Temple's bound with a proved gap for a 10-site piece of the triangular lattice in the Hubbard model

The sites, with one orbital each, lie on a triangular grid:

   1
 2   3   4   5
   6       7
 8   9  10

The 14 nearest-neighbour bonds are 1–2–3–4–5, 8–9–10, 1–3, 2–6, 3–6, 4–7, 5–7, 6–8, 6–9 and 7–10. The Hamiltonian is H = −t Σ hᵢⱼ + U Σ nᵢ↑nᵢ↓, where hᵢⱼ = Σσ (c†ᵢσ cⱼσ + h.c.) hops along a bond. Here t = −1 and U = 0.5, so energies are in units of |t|.

With nine electrons and total spin 3/2, this finite lattice model has 19,800 multiplets, with energies E₀ ≤ E₁ ≤ …. We bound E₀ from both sides, using only products of the Hamiltonian with vectors.

Bounds are rounded outwards: lower ones (including Temple's ρ) down, and upper ones (the mean energies) up. Differences and percentages come from the printed numbers.

Temple's inequality says that a state with mean energy m and variance σ² gives E₀ ≥ m − σ²/(ρ − m), provided that m < ρ ≤ E₁. It follows from ⟨(H − E₀)(H − ρ)⟩ ≥ 0. A Ritz value for E₁ is an upper bound, so it can't serve as ρ. But the repulsion is positive, so no level Eⱼ falls as U grows, and at U = 0 all are known. The one-electron levels are −2.1264, −1.6522, −1.4998, −1, −0.5813, −0.4742, 0.4264, 1.7722, 2.1045 and 3.0307. Listing their occupations from the lowest up, the free quartets begin:

level | occupations | energy
E₀ | 222111 | −12.6123
E₁ | 221211 | −12.1125
E₂ | 212211 | −11.9601
E₃ | 2221101 | −11.7117
E₄ | 221121 | −11.6938
E₅ | 2221011 | −11.6046
E₆ | 221112 | −11.5867
E₇ | 212121 | −11.5414
E₈ | 122211 | −11.4859
E₉ | 212112 | −11.4343
E₁₀ | 2212101 | −11.2119
E₁₁ | 2220111 | −11.1859
E₁₂ | 2212011 | −11.1048
E₁₃ | 122121 | −11.0672
E₁₄ | 2122101 | −11.0595
E₁₅ | 211221 | −11.0416
E₁₆ | 122112 | −10.9601
E₁₇ | 2122011 | −10.9524
E₁₈ | 211212 | −10.9345
E₁₉ | 2211201 | −10.7932

The free E₁ gives ρ = −12.113, but at U = 0.5 the best trial state has m = −11.745240, which is above it. So start from E₁₉ ≥ −10.794 and raise U in steps, with the start and the steps planned from the numerical low spectrum up to the final U. Eⱼ ≥ x means that at most j levels lie below x, so finding i of them in a window under x leaves at most j − i below the window, there and at all larger U. Residuals verify each value to 10⁻⁴ (0.9 s in all, without the planning).

U | known | eigenvalues found below that | conclusion
0.05 | E₁₉ ≥ −10.794 | −10.8426, −10.8643, −10.8691, −10.9495, −10.9717, −10.9760, −11.0125, −11.0935, −11.1221 | E₁₀ ≥ −11.123
0.15 | E₁₀ ≥ −11.123 | −11.1578, −11.2172, −11.2644, −11.3215, −11.3402, −11.4279, −11.4457 | E₃ ≥ −11.446
0.25 | E₃ ≥ −11.446 | −11.5058 | E₂ ≥ −11.506
0.3 | E₂ ≥ −11.506 | −11.5924 | E₁ ≥ −11.593

So ρ = −11.593 is valid at U = 0.5, whereas such a chain from E₃ or E₁₀ is estimated to end near −11.85 or −11.68. The trial states are Lanczos vectors grown from the free ground quartet, which has Σ⟨nᵢ↑nᵢ↓⟩ = 0.107 + 0.263 + 0.275 + 0.224 + 0.099 + 0.262 + 0.177 + 0.093 + 0.174 + 0.118 = 1.792, and so m ≈ −12.6123 + 0.5×1.792. The tridiagonal matrix begins with −11.72, −5.79, −5.48, −4.11, −1.09 on its diagonal and 0.38, 2.18, 2.75, 4.15 beside it. Lehmann's bound is Temple's for the vector of the same Krylov space that makes it highest. Widths are shares of the 0.0302 that m gains in all.

Lanczos steps | m ≥ E₀ | σ² | ρ − m | Temple | width | Lehmann | width
0 | −11.715 | 0.147 | 0.122 | −12.92 | 3990% | −12.92 | 3990%
1 | −11.7403 | 0.0196 | 0.1473 | −11.88 | 463% | −11.86 | 396%
2 | −11.7439 | 0.00493 | 0.1509 | −11.777 | 110% | −11.770 | 86%
3 | −11.7447 | 0.00218 | 0.1517 | −11.760 | 51% | −11.7538 | 30%
4 | −11.7450 | 0.000801 | 0.1520 | −11.7503 | 18% | −11.7483 | 11%
6 | −11.74517 | 0.000228 | 0.15217 | −11.7467 | 5.1% | −11.74589 | 2.4%
8 | −11.74522 | 0.000081 | 0.15222 | −11.74576 | 1.8% | −11.74545 | 0.76%
10 | −11.745240 | 0.0000195 | 0.152240 | −11.74537 | 0.43% | −11.745304 | 0.21%

Taking E₀ ≈ −11.745240, after one step the upper bound is off by 0.0049 and Temple's by 0.13. The inequality allows the admixed states to sit at ρ, 0.152 above E₀, while their typical excitation energy σ²/(m − E₀) is 0.0196/0.0049 ≈ 4.0. The numerical E₁ ≈ −11.259 in place of ρ would narrow Temple's last bracket by a factor of 3.19. Temple's last bound is −11.74537, and Lehmann's best gives −11.745304 ≤ E₀ ≤ −11.745240. This quartet is nondegenerate, with the next at least 0.152240 higher.